Proving Temple's hypothesis for ¹Σ⁺, ³Σ⁺ and ³Π in HeH₃³⁺ (line with spacings R, 3R/2 and R, R = 1.5 bohr)

Two electrons move in the continuum around fixed nuclei: H(1), He, H(2) and H(3) lie on a line in that order, with spacings R, 3R/2 and R, where R = 1.5. In atomic units Ĥ = h₁ + h₂ + 1/r₁₂, with h = −∇²/2 − 1/r_H(1) − 2/r_He − 1/r_H(2) − 1/r_H(3). Energies omit the nuclear repulsion, 1/1.5 + 2/1.5 + 2/2.25 + 1/3.75 + 2/3.75 + 1/5.25 ≈ 3.879. The point group is C∞v, of whose rotations about the z axis only multiples of 45° are used to sort the states. In each of the sectors ¹Σ⁺ (totally symmetric), ³Σ⁺ and ³Π (transforming like x), the levels are E₀ ≤ E₁ ≤ …, with each multiplet counted once. How much repulsion must a bound on E₁ keep for Temple's inequality to bound E₀?

Bounds are rounded outwards (lower ones and ρ down, upper ones up). Gaps and widths come from the printed numbers, and the gaps are rounded up.

For a normalized ψ of K symmetrized correlated Gaussians, λ = ⟨Ĥ⟩ is an upper bound and r = (Ĥ − λ)ψ is the residual. If λ < ρ ≤ E₁, then (Ĥ − E₀)(Ĥ − ρ) ≥ 0, which gives Temple's E₀ ≥ λ − ‖r‖²/(ρ − λ). Even with half its kinetic energy, h is certified to stay above −6.2. So with T the electrons' kinetic energy and any s > 0, Ĥ + c ≥ (T + s)/2 for c = 12.4 + s/2. Dividing the product by Ĥ + c discounts the residual's short wavelengths, and gives the weighted bound E₀ ≥ λ − μ(ρ + c)/(ρ − λ) for a certified μ ≥ 2⟨r|(T + s)⁻¹|r⟩. Both norms are rounded up far enough to cover the rounding of λ.

The states of h below −0.78 are counted by the eigenvalues above 1 of its Birman–Schwinger kernel. Expanding that in 1540 Sturmians, with a bound on the rest, shows that eigenvalue number 19 is at most 0.961, so there are only 18: 8×σ + 4×π + δ. Gaussian orbitals |i⟩ approximate those, and 2×π + 4×σ more, marked °, allow for correlation. Bounds on their residuals prove h ≥ Σ eᵢ|i⟩⟨i| − 0.78(1 − P), where P projects on all 26. These are the main ones used below, with their radius about the centre of charge, their mean inverse distance from each kind of centre (which shows where they sit) and their e:

orbital | √⟨r²⟩ | ⟨1/r_H(1)⟩ | ⟨1/r_He⟩ | ⟨1/r_H(2)⟩ | ⟨1/r_H(3)⟩ | e
1σ | 1.28 | 0.70 | 1.99 | 0.44 | 0.27 | −3.389
2σ | 1.98 | 0.35 | 0.47 | 1.13 | 0.70 | −2.243
3σ | 2.54 | 1.08 | 0.71 | 0.40 | 0.36 | −1.879
1π | 2.15 | 0.46 | 0.63 | 0.42 | 0.28 | −1.577
4σ | 2.7 | 0.35 | 0.56 | 0.57 | 0.78 | −1.512
5σ | 3.0 | 0.37 | 0.41 | 0.54 | 0.38 | −1.221
2π | 2.9 | 0.34 | 0.39 | 0.47 | 0.40 | −1.197
6σ | 3.9 | 0.38 | 0.34 | 0.31 | 0.33 | −0.946
3π | 4.0 | 0.33 | 0.36 | 0.29 | 0.25 | −0.903
7σ | 4.2 | 0.37 | 0.36 | 0.33 | 0.29 | −0.894
4π | 4.0 | 0.29 | 0.31 | 0.30 | 0.30 | −0.817
8σ | 4.6 | 0.27 | 0.39 | 0.31 | 0.30 | −0.807
5π° | 3.0 | 0.40 | 0.53 | 0.55 | 0.35 | −0.624
6π° | 3.1 | 0.43 | 0.84 | 0.40 | 0.26 | −0.329
11σ° | 3.3 | 0.75 | 0.65 | 0.41 | 0.69 | −0.244

Without repulsion a configuration has its bare energy, the sum of its e. A state with an electron outside P is only known to lie above −3.389 − 0.78 = −4.169, a ceiling on every bound from these orbitals. Bazley's projection restores part of the repulsion: by Cauchy–Schwarz, 1/r₁₂ is at least the operator that is (Q r₁₂ Q)⁻¹ on a set Q of configurations and 0 elsewhere, so that replacement lowers every level. A bound is set either by an eigenvalue of the matrix inside Q or by something left outside. Q starts from the lowest two configurations. Each later step adds the lowest one outside if that holds the bound down, and otherwise the one that gains most at that step. The first few give a certificate: with their bare energies D on a diagonal and a rounded matrix M ≥ Q r₁₂ Q, completing squares in D + M⁻¹ − x leaves as many negative ones as there are eigenvalues below x. That is done with the exact M⁻¹ and shown rounded, without terms under 0.0005, and rounding M and x can leave it a little below the table's row for the same configurations. The conclusions use each table's last row, and not these short certificates. Each table also shows how far below λ the two bounds on E₀ fall with that ρ, rounded up.

¹Σ⁺ has 12·13/2 (σ⊗σ) + 6·7/2 (π⊗π) + 1·2/2 (δ⊗δ) = 100 configurations. With K = 256 (62 s), λ = −5.6870635, ‖r‖² = 0.0824, s = 2, c = 13.4 and μ = 4.19×10⁻⁶.

added to Q | its bare energy | ρ set by | ρ | ρ − λ | Temple gap | weighted gap
nothing |  | 1σ 2σ | −5.632 | 0.0550635 | 1.50 | 0.0005911
(1σ)² | −3.389 − 3.389 = −6.778 | 1σ 2σ | −5.632 | 0.0550635 | 1.50 | 0.0005911
1σ 2σ | −3.389 − 2.243 = −5.632 | 1σ 3σ | −5.268 | 0.4190635 | 0.197 | 0.0000814
1σ 3σ | −3.389 − 1.879 = −5.268 | Q's matrix | −5.237 | 0.4500635 | 0.184 | 0.0000760
1σ 4σ | −3.389 − 1.512 = −4.901 | Q's matrix | −5.225 | 0.4620635 | 0.179 | 0.0000742
(2σ)² | −2.243 − 2.243 = −4.486 | Q's matrix | −5.221 | 0.4660635 | 0.177 | 0.0000736
1σ 8σ | −3.389 − 0.807 = −4.196 | Q's matrix | −5.220 | 0.4670635 | 0.177 | 0.0000734
all 100 |  | Q's matrix | −5.206 | 0.4810635 | 0.172 | 0.0000714

Dropping the repulsion already gives ρ > λ. For the first three, with x = −5.237:

rows of M | rows of M⁻¹, to four decimals | diagonal of D + M⁻¹ − x
1.099  −0.149  0.227 | 0.9346  0.0348  −0.0966 | −0.6064
−0.149  2.571  −0.515 | 0.0348  0.4113  0.1014 | 0.0163
0.227  −0.515  2.011 | −0.0966  0.1014  0.5341 | 0.5031

The quadratic form is about −0.606(v₁ − 0.057v₂ + 0.159v₃)² + 0.519(v₃ + 0.185v₂)² + 0.0006v₂². Outside Q nothing is below 1σ 4σ at −4.901, so E₁ ≥ −5.237.

³Σ⁺ has 12·11/2 (σ⊗σ) + 6·5/2 (π⊗π) = 81 configurations. With K = 256 (60 s), λ = −5.231383, ‖r‖² = 0.0890, s = 2, c = 13.4 and μ = 8.23×10⁻⁶.

added to Q | its bare energy | ρ set by | ρ | ρ − λ | Temple gap | weighted gap
nothing |  | 1σ 3σ | −5.268 | −0.036617 | no bound | no bound
1σ 2σ | −3.389 − 2.243 = −5.632 | Q's matrix | −5.261 | −0.029617 | no bound | no bound
1σ 3σ | −3.389 − 1.879 = −5.268 | 1σ 4σ | −4.901 | 0.330383 | 0.270 | 0.000212
1σ 4σ | −3.389 − 1.512 = −4.901 | Q's matrix | −4.795 | 0.436383 | 0.204 | 0.000163
1σ 7σ | −3.389 − 0.894 = −4.283 | Q's matrix | −4.791 | 0.440383 | 0.203 | 0.000161
1σ 6σ | −3.389 − 0.946 = −4.335 | Q's matrix | −4.786 | 0.445383 | 0.200 | 0.000160
1σ 11σ° | −3.389 − 0.244 = −3.633 | Q's matrix | −4.783 | 0.448383 | 0.199 | 0.000159
all 81 |  | Q's matrix | −4.759 | 0.472383 | 0.189 | 0.000151

In this order it takes two configurations to lift ρ above λ. For the first three, with x = −4.798:

rows of M | rows of M⁻¹, to four decimals | diagonal of D + M⁻¹ − x
2.70  −0.40  −0.55 | 0.3918  0.0597  0.0620 | −0.4422
−0.40  2.22  0.39 | 0.0597  0.4697  −0.0485 | −0.0003
−0.55  0.39  3.10 | 0.0620  −0.0485  0.3397 | 0.2367

The quadratic form is about −0.442(v₁ − 0.135v₂ − 0.140v₃)² + 0.245(v₃ − 0.164v₂)² + 0.0012v₂². Outside Q nothing is below 1σ 5σ at −4.610, so E₁ ≥ −4.798, against the table's −4.795.

³Π has 12·6 (σ⊗π) + 6·1 (π⊗δ) = 78 configurations. With K = 256 (95 s), λ = −4.470569, ‖r‖² = 0.0939, s = 5, c = 14.9 and μ = 1.78×10⁻⁵. This ψ also reaches ³Φ, which Bazley's bound puts above −4.169.

added to Q | its bare energy | ρ set by | ρ | ρ − λ | Temple gap | weighted gap
nothing |  | 1σ 2π | −4.586 | −0.115431 | no bound | no bound
1σ 1π | −3.389 − 1.577 = −4.966 | Q's matrix | −4.506 | −0.035431 | no bound | no bound
1σ 2π | −3.389 − 1.197 = −4.586 | 1σ 3π | −4.292 | 0.178569 | 0.526 | 0.001058
1σ 3π | −3.389 − 0.903 = −4.292 | Q's matrix | −4.253 | 0.217569 | 0.432 | 0.000872
1σ 5π° | −3.389 − 0.624 = −4.013 | Q's matrix | −4.244 | 0.226569 | 0.415 | 0.000838
1σ 4π | −3.389 − 0.817 = −4.206 | Q's matrix | −4.243 | 0.227569 | 0.413 | 0.000834
1σ 6π° | −3.389 − 0.329 = −3.718 | Q's matrix | −4.242 | 0.228569 | 0.411 | 0.000831
all 78 |  | Q's matrix | −4.236 | 0.234569 | 0.401 | 0.000810

In this order it takes two configurations to lift ρ above λ. For the first three, with x = −4.255:

rows of M | rows of M⁻¹, to four decimals | diagonal of D + M⁻¹ − x
2.18  −0.33  −0.47 | 0.4770  0.0425  0.0551 | −0.2340
−0.33  3.15  0.43 | 0.0425  0.3263  −0.0322 | −0.0047
−0.47  0.43  3.74 | 0.0551  −0.0322  0.2780 | 0.2410

The quadratic form is about 0.241(v₃ + 0.228v₁ − 0.134v₂)² − 0.247(v₁ − 0.202v₂)² + 0.0011v₂². Outside Q nothing is below 1σ 4π at −4.206, so E₁ ≥ −4.255, against the table's −4.253.

Below, E₀ is enclosed by λ and the smallest gap. Separate Ritz calculations bound E₁ from above. The width of E₀'s enclosure is given relative to the ionization energy (the ion's ground energy, from a separate trial function, less this level's upper bound: −3.388 + 5.687 = 2.299 for ¹Σ⁺, −3.388 + 5.231 = 1.843 for ³Σ⁺, −3.388 + 4.470 = 1.082 for ³Π).

sector | leading configurations of E₀ → E₁ (uncertified) | E₀ | width | E₁ | E₁ − E₀
¹Σ⁺ | (1σ)² (91%) → 1σ 2σ (89%) | [−5.6871349, −5.6870635] | 0.0031% | [−5.206, −5.187] | [0.481, 0.501]
³Σ⁺ | 1σ 2σ (95%) → 1σ 3σ (91%) | [−5.231534, −5.231383] | 0.0082% | [−4.759, −4.741] | [0.472, 0.491]
³Π | 1σ 1π (89%) → 1σ 2π (89%) | [−4.471379, −4.470569] | 0.075% | [−4.236, −4.216] | [0.234, 0.256]

The lowest triplet is ³Σ⁺, as the same methods give ³Π ≥ −4.471379 and at least −4.169 in every other sector.